Blume–Emery–Griffiths model on the stacked triangular lattice, with J₁, J₂, J₃, J₃′, K₁ and D

The infinite stacked triangular lattice consists of the integer points (x, y, z), with metric R² = x² + xy + y² + 2z². Each site has a spin S = 0 or ±1, and H = Σ J SᵢSⱼ + Σ K Sᵢ²Sⱼ² + Σ D Sᵢ², counting each pair once, with couplings labelled by symmetry class.

class | R² | example | pairs per site
1 | 1 | (0,0,0) to (1,0,0) | 3
2 | 2 | (0,0,0) to (0,0,1) | 1
3 | 3 | (0,0,0) to (1,0,1), Δz = ±1 | 6
3′ | 3 | (0,0,0) to (1,1,0), Δz = 0 | 3

Bound the ground-state energy per site, E₀, for (J₁, J₂, J₃, J₃′, K₁, D) = (4, −1, 1, −2, −1, 10), (3, 1, −1, 1, 2, 1), (5, 3, 3, −2, −1, −1) and (4, −2, −1, −1, 2, 1).

With spatial averages Q = ⟨S²⟩, C = ⟨SᵢSⱼ⟩ and X = ⟨Sᵢ²Sⱼ²⟩, the energy per site is E = 3J₁C₁ + J₂C₂ + 6J₃C₃ + 3J₃′C₃′ + 3K₁X₁ + DQ. An inequality that holds in every state of a small cluster can be averaged over all the cluster's symmetry images. That makes it a linear constraint on these moments in any configuration, periodic or not. Below, a, b, c, … are the values on a cluster's sites, in order, and brackets give the classes of their pairs. Each step adds a constraint that the last optimum violates, and minimizes E again. The steps were picked from a wider search, with the final certificate known.

For (4, −1, 1, −2, −1, 10), E = 10Q + 12C₁ − C₂ + 6C₃ − 6C₃′ − 3X₁. Term by term, E ≥ −28 at the moments (Q, C₁, C₂, C₃, C₃′, X₁) = (0, −1, 1, −1, 1, 1).
On the pair a (0,0,0), b (1,1,0) [in class 3′], the integer N = a−b has ⟨N⟩ = 0 and ⟨N²⟩ = 2Q − 2C₃′, so N(N−1) ≥ 0 gives L₁ = Q − C₃′ ≥ 0. It was −1 at the last optimum; now linear programming gives E ≥ −22 at (0, −1, 1, −1, 0, 1).
On (0,0,0), (0,0,1) [in class 2], (a−b)(a−b−1) ≥ 0 gives L₂ = Q − C₂ ≥ 0. It was −1; now E ≥ −21 at (0, −1, 0, −1, 0, 1).
On (0,0,0), (1,0,0) [in class 1], a² + b² − 2a²b² ≥ 0 in all 3² states, so L₃ = Q − X₁ ≥ 0. It was −1; now E ≥ −18 at (0, −1, 0, −1, 0, 0).
On the sites of L₃, ab + a²b² ≥ 0 in all 3² states, so L₄ = C₁ + X₁ ≥ 0. It was −1, but (1, −1, 1, −1, 1, 1) still reaches −18.
On the equilateral triangle a (0,0,0), b (1,0,0), c (0,1,0) [all pairs in class 1], 2a² + 2b² + 2c² + 3ab + 3ac + 3bc − a²b² − a²c² − b²c² ≥ 0 in all 3³ states, so L₅ = 2Q + 3C₁ − X₁ ≥ 0. It was −2; now E ≥ −21/2 at (1, −1/2, 1, −1, 1, 1/2).
On the sites of L₃, −a² − b² + a²b² ≥ −1 in all 3² states, so L₆ = 1 − 2Q + X₁ ≥ 0. It was −1/2; now E ≥ −10 at (1, −1/3, 1, −1, 1, 1).
On (0,0,0), (0,1,0), (1,0,1) [ab in class 1; ac, bc in 3], a² + b² + ab + ac + bc − a²b² ≥ 0 in all 3³ states, so L₇ = 2Q + C₁ + 2C₃ − X₁ ≥ 0. It was −4/3; now E ≥ −6 at (1, −1/3, 1, −1/3, 1, 1).
The certificate is E + 6 = 4L₁ + 3L₅ + 3L₆ + 3L₇ + (1 − C₂) + 2(1 − C₃′), in which no term is negative. From above, a search of periodic cells suggests S = +1 where x − y ≡ 0 mod 3; otherwise S = −1 (3-site cell). Per cell SᵢSⱼ sums to −3 over 9, 3 over 3, −6 over 18 and 9 over 9 pairs, which matches the optimum, so E₀ = −6.
Relative to the ordering energy (a uniformly random configuration’s energy minus this one’s), 16/3 + 6 = 34/3, the gap went 194%, 141%, 132%, 106%, 106%, 40%, 35%, 0, and dropping one constraint reopens it to 8.8% (L₁), 53% (L₅), 13% (L₆) or 35% (L₇). For general couplings the multipliers are 6K₁ + D on L₁, J₁ − J₃ on L₅, J₁ + 2J₃ + 3K₁ on L₆, 3J₃ on L₇, −J₂ on (1 − C₂) and −3J₃′ − 6K₁ − D on (1 − C₃′). Varying D alone, the proof holds for 6 ≤ D ≤ 12.

For (3, 1, −1, 1, 2, 1), E = Q + 9C₁ + C₂ − 6C₃ + 3C₃′ + 6X₁. With L₁ to L₇, E ≥ −31/3 at (2/3, −1/3, −1, 1, −1, 1/3).
On (0,0,0), (1,0,1) [in class 3], (a−b)(a−b−1) ≥ 0 gives L₈ = Q − C₃ ≥ 0. It was −1/3; now E ≥ −25/3 at (2/3, −1/3, −1, 2/3, −1, 1/3).
On the sites of L₇, (a+b−2c)(a+b−2c−1) ≥ 0 gives L₉ = 3Q + C₁ − 4C₃ ≥ 0. It was −1; now E ≥ −41/6 at (2/3, −1/3, −1, 5/12, −1, 1/3).
On the tetrahedron a (0,0,0), b (1,1,0), c (1,0,1), d (0,1,1) [cd in 1; ac, ad, bc, bd in 3; ab in 3′], N = c+d−a−b has ⟨N⟩ = 0 and ⟨N²⟩ = 4Q + 2C₁ − 8C₃ + 2C₃′, so N(N−1) ≥ 0 gives L₁₀ = 2Q + C₁ − 4C₃ + C₃′ ≥ 0. It was −5/3; now E ≥ −13/3 at (2/3, −1/3, −1, 0, −1, 1/3).
On the centred triangle a (1,−1,0), b (−1,0,0), c (0,0,0), d (0,1,0) [ac, bc, cd in 1; ab, ad, bd in 3′], a² + b² + d² + 2ab + ac + 2ad + bc + 2bd + cd ≥ 0 in all 3⁴ states, so L₁₁ = Q + C₁ + 2C₃′ ≥ 0. It was −5/3; now E ≥ −37/12 at (2/3, −1/3, −1, 5/24, −1/6, 1/3).
On the rhombus a (0,0,0), b (1,0,0), c (0,1,0), d (1,1,0), add these lines, whose means follow the arrows:
  2(b² + c²) + a² + d² → 6Q
  4bc + 3(ab + ac + bd + cd) → 16C₁
  2ad → 2C₃′
Over 3⁴ states the least sum is 0, so L₁₂ = 3Q + 8C₁ + C₃′ ≥ 0. It was −5/6; now E ≥ −14/5 at (3/5, −1/5, −1, 1/5, −1/5, 1/5).
On the sites of L₂, a² + b² + 2ab ≥ 0 in all 3² states, so L₁₃ = Q + C₂ ≥ 0. It was −2/5; now E ≥ −12/5 at (3/5, −1/5, −3/5, 1/5, −1/5, 1/5).
On the sites of L₅, −a² − b² − c² + a²b² + a²c² + b²c² ≥ −1 in all 3³ states, so L₁₄ = 1 − 3Q + 3X₁ ≥ 0. It was −1/5; now E ≥ −2 at (1/2, −1/6, −1/2, 1/6, −1/6, 1/6).
The certificate is E + 2 = (3/2)L₁₀ + (3/10)L₁₁ + (9/10)L₁₂ + L₁₃ + 2L₁₄. Take S = −1 at (0,0,0); S = +1 at (0,0,1); otherwise S = 0, with periods (1,0,1), (1,0,−1), (0,2,0) (4-site cell). Per cell SᵢSⱼ sums to −2 over 12, −2 over 4, 4 over 24 and −2 over 12 pairs, which matches the optimum, so E₀ = −2.
Relative to the ordering energy, 10/3 + 2 = 16/3, the gap went 156%, 119%, 91%, 44%, 20%, 15%, 7.5%, 0, and dropping one constraint reopens it to 25% (L₁₀), 9.4% (L₁₁), 14% (L₁₂), 9.4% (L₁₃) or 7.5% (L₁₄). The simpler choice of S = 0 everywhere has moments (0, 0, 0, 0, 0, 0), so the certificate's nonzero term is L₁₄ = 1, and it lies 2·1 = 2 above the lower bound.

For (5, 3, 3, −2, −1, −1), E = −Q + 15C₁ + 3C₂ + 18C₃ − 6C₃′ − 3X₁. With L₁ to L₁₄, E ≥ −24 at (1, −1/3, −1, −1/3, 1, 1).
On (0,0,0), (1,0,0), (0,0,1) [ab in 1; ac in 2; bc in 3], a² + b² + ab + ac + bc − a²b² ≥ 0 in all 3³ states, so L₁₅ = 2Q + C₁ + C₂ + C₃ − X₁ ≥ 0. It was −2/3; now E ≥ −22 at (1, −1/3, −1/3, −1/3, 1, 1).
On a (0,0,0), b (1,0,0), c (0,1,0), d (0,0,1), e (1,0,1), add:
  a² + b² + d² + e² → 4Q
  ab + ac + bc + de → 4C₁
  ad + be → 2C₂
  ae + bd + cd + ce → 4C₃
  −(a²b² + d²e²) → −2X₁
Over 3⁵ states the least sum is 0, so L₁₆ = 2Q + 2C₁ + C₂ + 2C₃ − X₁ ≥ 0. It was −2/3; now E ≥ −20 at (1, −1/3, 1/3, −1/3, 1, 1).
The certificate is E + 20 = L₅ + 7L₆ + 6L₇ + 3L₁₆ + 7(1 − Q) + 6(1 − C₃′). Take S = −1 where 2x − 2y + 3z ≡ 0, 1, 4 mod 6; otherwise S = +1 (6-site cell). Per cell SᵢSⱼ sums to −6 over 18, 2 over 6, −12 over 36 and 18 over 18 pairs, which matches the optimum, so E₀ = −20.
Relative to the ordering energy, −2 + 20 = 18, the gap went 22%, 11%, 0, and dropping one constraint reopens it to 2.8% (L₅), 13% (L₆), 28% (L₇) or 11% (L₁₆). As C₃ = −1/3 − (1/6)L₅ + (1/3)L₆ + (1/2)L₇, any configuration within ε of E₀ has −1/3 − (1/6)ε ≤ C₃ ≤ −1/3 + (1/12)ε.

For (4, −2, −1, −1, 2, 1), E = Q + 12C₁ − 2C₂ − 6C₃ − 3C₃′ + 6X₁. With L₁ to L₁₆, E ≥ −43/6 at (2/3, −1/3, 2/3, 5/12, 2/3, 1/3).
On the sites of L₁₅, (a+b−2c)(a+b−2c−1) ≥ 0 gives L₁₇ = 3Q + C₁ − 2C₂ − 2C₃ ≥ 0. It was −1/2; now E ≥ −20/3 at (2/3, −1/3, 5/12, 5/12, 2/3, 1/3).
On the sites of L₇, 2c² + ab − 2ac − 2bc + a²b² ≥ 0 in all 3³ states, so L₁₈ = 2Q + C₁ − 4C₃ + X₁ ≥ 0. It was −1/3; now E ≥ −19/3 at (2/3, −1/3, 1/2, 1/3, 2/3, 1/3).
On the sites of L₁₅, a² + c² + ab − 2ac − bc ≥ 0 in all 3³ states, so L₁₉ = 2Q + C₁ − 2C₂ − C₃ ≥ 0. It was −1/3; now E ≥ −6 at (2/3, −1/3, 1/3, 1/3, 2/3, 1/3).
On a (0,0,0), b (1,0,0), c (0,1,0), d (0,0,1), e (1,0,1), f (0,1,1) [ab, ac, bc, de, df, ef in 1; ad, be, cf in 2; ae, af, bd, bf, cd, ce in 3], N = d+e+f−a−b−c has ⟨N⟩ = 0 and ⟨N²⟩ = 6Q + 12C₁ − 6C₂ − 12C₃, so N(N−1) ≥ 0 gives L₂₀ = Q + 2C₁ − C₂ − 2C₃ ≥ 0. It was −1; now E ≥ −4 at (2/3, −1/3, −2/3, 1/3, 2/3, 1/3).
The certificate is E + 4 = 3L₁ + 3L₄ + L₅ + 4L₆ + L₁₃ + 3L₂₀. Take S = −1 where 2x − 2y + 3z ≡ 0, 1 mod 6; S = +1 for 3, 4; otherwise S = 0 (6-site cell). Per cell SᵢSⱼ sums to −6 over 18, −4 over 6, 12 over 36 and 12 over 18 pairs, which matches the optimum, so E₀ = −4.
Relative to the ordering energy, 10/3 + 4 = 22/3, the gap went 43%, 36%, 32%, 27%, 0, and dropping one constraint reopens it to 14% (L₁), 9.1% (L₆) or 27% (L₂₀). Dropping just L₄, L₅ or L₁₃ costs nothing. For general couplings the multipliers are −3J₃′ on L₁, (6J₃ + 3J₃′ + 6K₁ + D − J₂)/2 on L₄, (6J₁ + J₂ + 6J₃ − 3J₃′ − 6K₁ − D)/6 on L₅, (3J₁ + 2J₂ − 6J₃ − 6J₃′ − 3K₁ − 2D)/3 on L₆, J₂ − 3J₃ on L₁₃ and −3J₃ on L₂₀. Varying J₂ alone, the proof holds for −3 ≤ J₂ ≤ 4. Below −3 the structure is beaten by S = −1 where x − y ≡ 0 mod 3; S = +1 for 2; otherwise S = 0 (3-site cell), with moments (2/3, −1/3, 2/3, −1/3, 2/3, 1/3).

The searches whose results were kept took 0.5 s.